Handy–Bessis bounds for the triple well x⁶ − 3x⁴ + 0.25x²

A particle on the whole line has H = p² + V, with V = x⁶ − 3x⁴ + 0.25x² and ħ = 2m = 1. V has local minima of −3.51 at x ≈ ±1.40; a local minimum of 0 at x = 0; local maxima of 0.00528 at x ≈ ±0.206. Bound the lowest level, E₀.

Bounds, including derived ones, are rounded outwards (lower ones down, upper ones up). Widths come from the printed numbers.

The lowest state has no node, so μₜ = ∫xᵗψ dx are the moments of a positive measure. For a test function h, (H − E)h = R with
  R = −h″ + (x⁶ − 3x⁴ + 0.25x² − E)h.
At E = E₀, ∫Rψ dx = 0. Taking h = xᵗ for even t gives
  μₜ₊₆ − 3μₜ₊₄ + 0.25μₜ₊₂ − Eμₜ − t(t − 1)μₜ₋₂ = 0
With μ₀ = 1, in terms of E, μ₂ and μ₄,
  μ₆ = E − 0.25μ₂ + 3μ₄
  μ₈ = 2 + 3E − 0.75μ₂ + Eμ₂ + 8.75μ₄
  μ₁₀ = (96 + 140E + 157μ₂ + 48Eμ₂ + 408μ₄ + 16Eμ₄)/16
  μ₁₂ = (280 + 408E + 16E² + 474μ₂ + 136Eμ₂ + 1669μ₄ + 96Eμ₄)/16
  μ₁₄ = (3264 + 8468E + 384E² + 4635μ₂ + 1536Eμ₂ + 64E²μ₂ + 30372μ₄ + 1696Eμ₄)/64

Their Hankel matrix must be positive. For instance,
  μ₂μ₆ − μ₄² = Eμ₂ − 0.25μ₂² + 3μ₂μ₄ − μ₄² ≥ 0
  μ₄μ₈ − μ₆² = (−16E² + 8Eμ₂ + 32μ₄ − 48Eμ₄ − μ₂² + 12μ₂μ₄ + 16Eμ₂μ₄ − 4μ₄²)/16 ≥ 0
Where that fails, some h has R > 0, which the integral above forbids at E₀. At E = −1.4,
  h = x⁸ − 60x⁴ + 140x² + 260
  h″ = 56x⁶ − 720x² + 280
  R = x¹⁴ − 3x¹² − 59.75x¹⁰ + 321.4x⁸ − 231x⁶ − 829x⁴ + 981x² + 84
R is positive, with minimum 21 at x ≈ ±1.34. As h > 0 too, the local energy E + R/h exceeds E, and E₀ > −1.4 (Barta).
At E = 0.7,
  h = x⁸ − 20x⁶ + 1700x² − 5200
  h″ = 56x⁶ − 600x⁴ + 3400
  R = x¹⁴ − 23x¹² + 60.25x¹⁰ + 1694.3x⁸ − 10342x⁶ + 16625x⁴ − 2490x² + 240
R is positive, with minimum 140 at x ≈ ±0.284. Here h changes sign at x ≈ ±1.86. Kept only where h < 0, so that hR < 0, the test function is a trial state of energy below E, so E₀ < 0.7.
The table has the best bounds found as more moments are used, each with an exactly checked h. Diagonalization guides the search for E. The interval's width is relative to the first excitation energy, E₁ − E₀ ≈ 0.880.

moments up to | largest parity block | E₀ | width | seconds
x⁶ | 2 | ≥ −3.51 | — | 0.03
x⁸ | 3 | ≥ −3.51 | — | 0.02
x¹⁰ | 3 | ≥ −3.26 | — | 0.03
x¹² | 4 | [−1.28, 0.76] | 2.3 | 0.03
x¹⁴ | 4 | [−1.11, 0.34] | 1.6 | 0.03
x¹⁶ | 5 | [−1.11, −0.22] | 1.0 | 0.03
x²⁰ | 6 | [−0.49, −0.26] | 0.26 | 0.05
x²⁴ | 7 | [−0.449, −0.401] | 0.055 | 0.06
x²⁸ | 8 | [−0.4266, −0.4191] | 0.0085 | 0.07
x³² | 9 | [−0.42226, −0.4203] | 0.0022 | 0.08
x⁴⁰ | 11 | [−0.421972, −0.421911] | 6.9×10⁻⁵ | 0.1

Any positive factor may multiply both the measure and the test function, which changes the recursion. With moments up to x²⁴, and factors scaled to the diagonalized state's size:

factor | E₀ | width
exp(−0.1x²) | [−0.454, −0.407] | 0.053
exp(−0.3x²) | [−0.448, −0.416] | 0.036
exp(−0.7x²) | [−0.4270, −0.403] | 0.027
exp(−0.03x⁴) | [−0.439, −0.416] | 0.026
exp(−0.1x⁴) | [−0.42235, −0.4213] | 0.0012
exp(−0.2x⁴) | [−0.42232, −0.42182] | 5.7×10⁻⁴

With the factor exp(−0.2x⁴),
  R = −h″ + 1.6x³h′ + (0.36x⁶ − 3x⁴ + 2.65x² − E)h
  0.36μₜ₊₆ − 3μₜ₊₄ + 0.05(32t + 53)μₜ₊₂ − Eμₜ − t(t − 1)μₜ₋₂ = 0
At E = −0.46,
  h = x⁸ − 30x⁶ + 800x⁴ + 950x² + 4250
  h′ = 8x⁷ − 180x⁵ + 3200x³ + 1900x
  h″ = 56x⁶ − 900x⁴ + 9600x² + 1900
  R = 0.36x¹⁴ − 13.8x¹² + 393.45x¹⁰ − 2425.04x⁸ + 5850.2x⁶ − 5924.5x⁴ + 2099.5x² + 55
R is positive, with minimum 35 at x ≈ ±1.00. Also h > 0, so E₀ > −0.46.
At E = −0.41,
  h = x¹⁰ − 7x⁸ + 25x⁶ − 200x⁴ − 210x² − 964
  h′ = 10x⁹ − 56x⁷ + 150x⁵ − 800x³ − 420x
  h″ = 90x⁸ − 392x⁶ + 750x⁴ − 2400x² − 420
  R = 0.36x¹⁶ − 5.52x¹⁴ + 48.65x¹² − 254.74x¹⁰ + 737.78x⁸ − 1124.79x⁶ + 831.5x⁴ − 240.7x² + 24.76
R is positive, with minimum 1.6 at x ≈ ±0.488. Here h changes sign at x ≈ ±2.79, so E₀ < −0.41.

moments up to | E₀ with this factor | width | seconds
x⁶ | ≥ −16.85 | — | 0.02
x⁸ | [−3.67, 0.73] | 5.0 | 0.03
x¹⁰ | [−0.49, 0.56] | 1.2 | 0.03
x¹² | [−0.49, −0.33] | 0.18 | 0.04
x¹⁴ | [−0.449, −0.379] | 0.080 | 0.04
x¹⁶ | [−0.449, −0.413] | 0.041 | 0.05
x²⁰ | [−0.4245, −0.4209] | 0.0041 | 0.05
x²⁴ | [−0.42232, −0.42182] | 5.7×10⁻⁴ | 0.06
x²⁸ | [−0.421989, −0.421932] | 6.5×10⁻⁵ | 0.08
x³² | [−0.4219517, −0.4219454] | 7.2×10⁻⁶ | 0.09
x⁴⁰ | [−0.42194707, −0.421946993] | 8.8×10⁻⁸ | 0.1

E₀ is concave in the coefficient of x⁶ in V, with slope ⟨x⁶⟩. The same method gives E₀ ≥ −0.45473891 at 0.99 and E₀ ≥ −0.3904679 at 1.01. The chords to E₀ ≤ −0.421946993 at 1 put ⟨x⁶⟩ in [3.14, 3.28], and diagonalization gives 3.21.

Perturbation theory about the oscillator 1.96x², whose lowest state is exp(−0.7x²), multiplies that state by 1 + h₁ + h₂ + …, with
  h₁ = (44262x² + 8925x⁴ − 4900x⁶)/82320
  h₂ = (25841273940x² + 16630552008x⁴ + 3669810900x⁶ − 2054321325x⁸ − 180075000x¹⁰ + 168070000x¹²)/94872153600
Its partial sums, of the terms as rounded, compare with the best bounds on E₀ as follows.

order | energy term | sum | (sum − nearer bound)/(E₁ − E₀)
0 and 1 | 2227/6860 ≈ 0.325 | 0.325 | 0.85
2 | ≈ −0.545 | −0.220 | 0.23
3 | ≈ 1.646 | 1.426 | 2.1
4 | ≈ −46.953 | −45.527 | −51

Let E* be the lowest level for odd states. With test functions x exp(−0.2x⁴) h,
  R = −h″ + (1.6x³ − 2x⁻¹)h′ + (0.36x⁶ − 3x⁴ + 4.25x² − E)h
  0.36μₜ₊₆ − 3μₜ₊₄ + 0.05(32t + 85)μₜ₊₂ − Eμₜ − t(t + 1)μₜ₋₂ = 0
  μ₆ = (100E − 425μ₂ + 300μ₄)/36
  μ₈ = (1800 + 2500E − 10625μ₂ + 300Eμ₂ + 5265μ₄)/108
  μ₁₀ = (180000 + 143500E − 537875μ₂ + 30000Eμ₂ + 207000μ₄ + 3600Eμ₄)/1296
At E = 0.4,
  h = x⁸ − 14x⁶ + 86x⁴ − 37x² + 530
  h′ = 8x⁷ − 84x⁵ + 344x³ − 74x
  h″ = 56x⁶ − 420x⁴ + 1032x² − 74
  R = 0.36x¹⁴ − 8.04x¹² + 90.01x¹⁰ − 465.62x⁸ + 1151.3x⁶ − 1312.05x⁴ + 547.3x² + 10
R is positive, with minimum 1.3 at x ≈ ±1.14. Also h > 0, so E* > 0.4.
At E = 0.5,
  h = x⁶ − 9.3x⁴ + x² − 73.4
  h′ = 6x⁵ − 37.2x³ + 2x
  h″ = 30x⁴ − 111.6x² + 2
  R = 0.36x¹² − 6.348x¹⁰ + 42.11x⁸ − 128.969x⁶ + 190.3x⁴ − 126.45x² + 30.7
R is positive, with minimum 0.27 at x ≈ ±0.825. Here h changes sign at x ≈ ±3.15, so E* < 0.5.
Moments up to x⁴⁰ put E* in [0.45800898, 0.458009096], and E* − E₀ in [0.879955973, 0.879956166].